Building a superpotential for the Gaussian-screened Coulomb potential, one function at a time

In the continuum in three dimensions, H = −½∇² + V(r) in atomic units, with V(r) = −e^(−0.0002r²)/r. Bound the lowest level E with ℓ = 0 and with ℓ = 1 by factorizing H. Errors are relative to the binding energy.

Bounds are rounded outwards (lower ones down, upper ones up). Errors come from the printed numbers, unless stated otherwise.

For ℓ = 0 and any φ(r), let A = d/dr − 1/r + φ. On reduced radial functions H = ½A†A + L, where L = V + ½(φ′ + 2φ/r − φ²), so E ≥ inf L (Barta), as A†A ≥ 0. If the solution of Au = 0 has a finite norm and energy, it gives the upper bound ⟨L⟩. Maximizing inf L is a convex problem. Of 27 candidate terms, each step adds the one that does best and can be rounded and proved in interval arithmetic, with near ties going to the shorter formula. A few of the others, picked by rank, are compared with it, using unrounded and uncertified optima. The tables give each step's bounds, L at a few radii, and the time to round and prove the lower bound. Errors are measured from the middle of the node count's interval.

1. Alone, a constant leaves an error of 0.060%. Using 1/(5 + r) instead would make it 280 times as large, and using e^(−0.2r) instead would make it 330 times as large. With φ = 1, L = 1/r − 0.5 − e^(−0.0002r²)/r ≥ −0.5, tightest at r = 0 and ∞. Here u = r exp(−r).
2. Adding 1/(5 + r) removes 53% of the error. That gain would be 97% as large with e^(−0.2r), 29% with 1/r and under 1% with r e^(−r). With φ = 0.9998 + 0.002/(5 + r), L = 0.9998/r − 0.49980002 − e^(−0.0002r²)/r + 0.002/(r(5 + r)) − 0.0019996/(5 + r) − 0.001002/(5 + r)² ≥ −0.49984, tightest at r ≈ 0.85. Here u = r (5 + r)^(−0.002) exp(−0.9998r).
3. Adding r/(25 + r²) removes 90% of the error. That gain would be 98% as large with r e^(−0.04r²), 81% with e^(−0.2r) and under 1% with 1/r. With φ = 0.999 + 0.00504/(5 + r) + 0.0091r/(25 + r²), L = 0.999/r − 0.4990005 − e^(−0.0002r²)/r + 0.00504/(r(5 + r)) − 0.00503496/(5 + r) + 0.01365/(25 + r²) − 0.0090909r/(25 + r²) − 0.0025327008/(5 + r)² − 0.000045864r/((5 + r)(25 + r²)) − 0.009141405r²/(25 + r²)² ≥ −0.499714, tightest at r ≈ 1.7.

A validated node count gives −0.499700210 < E < −0.499700209.
step | lower | error | upper | error | L(0.2) | L(0.66) | L(1.3) | L(2.4) | L(5) | time
1 | −0.5 | 0.060% | −0.499700149 | 0.000012% | −0.49996 | −0.49987 | −0.49974 | −0.49952 | −0.49900 | 7 ms
2 | −0.49984 | 0.028% | −0.499700170 | 7.9×10⁻⁶% | −0.49926 | −0.49982 | −0.49979 | −0.49958 | −0.49901 | 50 ms
3 | −0.499714 | 0.0028% | −0.4997002054 | 8.2×10⁻⁷% | −0.499704 | −0.499709 | −0.499711 | −0.499702 | −0.499359 | 90 ms

Refitting without one term multiplies the final unrounded error by 300 (a constant), 24 (1/(5 + r)) and 10 (r/(25 + r²)).

For ℓ = 1, L = V + ½(φ′ + 4φ/r − φ²).

1. Alone, a constant leaves an error of 0.80%. Using 1/(20 + r) instead would make it 11 times as large, and using e^(−0.05r) instead would make it 13 times as large. With φ = 0.5, L = 1/r − 0.125 − e^(−0.0002r²)/r ≥ −0.125, tightest at r = 0 and ∞. Here u = r² exp(−0.5r).
2. Adding 1/(20 + r) removes 73% of the error. That gain would be 98% as large with e^(−0.05r). With φ = 0.4985 + 0.07/(20 + r), L = 0.997/r − 0.124251125 − e^(−0.0002r²)/r + 0.14/(r(20 + r)) − 0.034895/(20 + r) − 0.03745/(20 + r)² ≥ −0.12427, tightest at r ≈ 3.8 and ∞. Here u = r² (20 + r)^(−0.07) exp(−0.4985r).
3. Adding r/(400 + r²) removes 95% of the error. That gain would be 99% as large with r e^(−0.0025r²). With φ = 0.49 + 0.202/(20 + r) + 0.325r/(400 + r²), L = 0.98/r − 0.12005 − e^(−0.0002r²)/r + 0.404/(r(20 + r)) − 0.09898/(20 + r) + 0.8125/(400 + r²) − 0.15925r/(400 + r²) − 0.121402/(20 + r)² − 0.06565r/((20 + r)(400 + r²)) − 0.3778125r²/(400 + r²)² ≥ −0.12402, tightest at r ≈ 2.2 and 5.5.

A validated node count gives −0.124006488 < E < −0.124006487.
step | lower | error | upper | error | L(1) | L(2.8) | L(4.6) | L(7.2) | L(10) | time
1 | −0.125 | 0.80% | −0.1240041 | 0.0019% | −0.12480 | −0.12444 | −0.12408 | −0.12357 | −0.12302 | 6 ms
2 | −0.12427 | 0.21% | −0.12400567 | 0.00066% | −0.12213 | −0.12417 | −0.12423 | −0.12385 | −0.12331 | 50 ms
3 | −0.12402 | 0.011% | −0.124006457 | 0.000025% | −0.123982 | −0.124018 | −0.124018 | −0.124009 | −0.123912 | 90 ms

At step 3 the dual optimum (uncertified), the lowest-energy distribution that these terms can't rule out, puts probabilities 0.245 and 0.755 at r ≈ 2.01 and 5.85. Its ⟨r⟩ ≈ 4.91 and ⟨V⟩ ≈ −0.250 compare with the true 4.98 and −0.250.

These factorizations alone put the excitation energy between 0.375680 and 0.375708.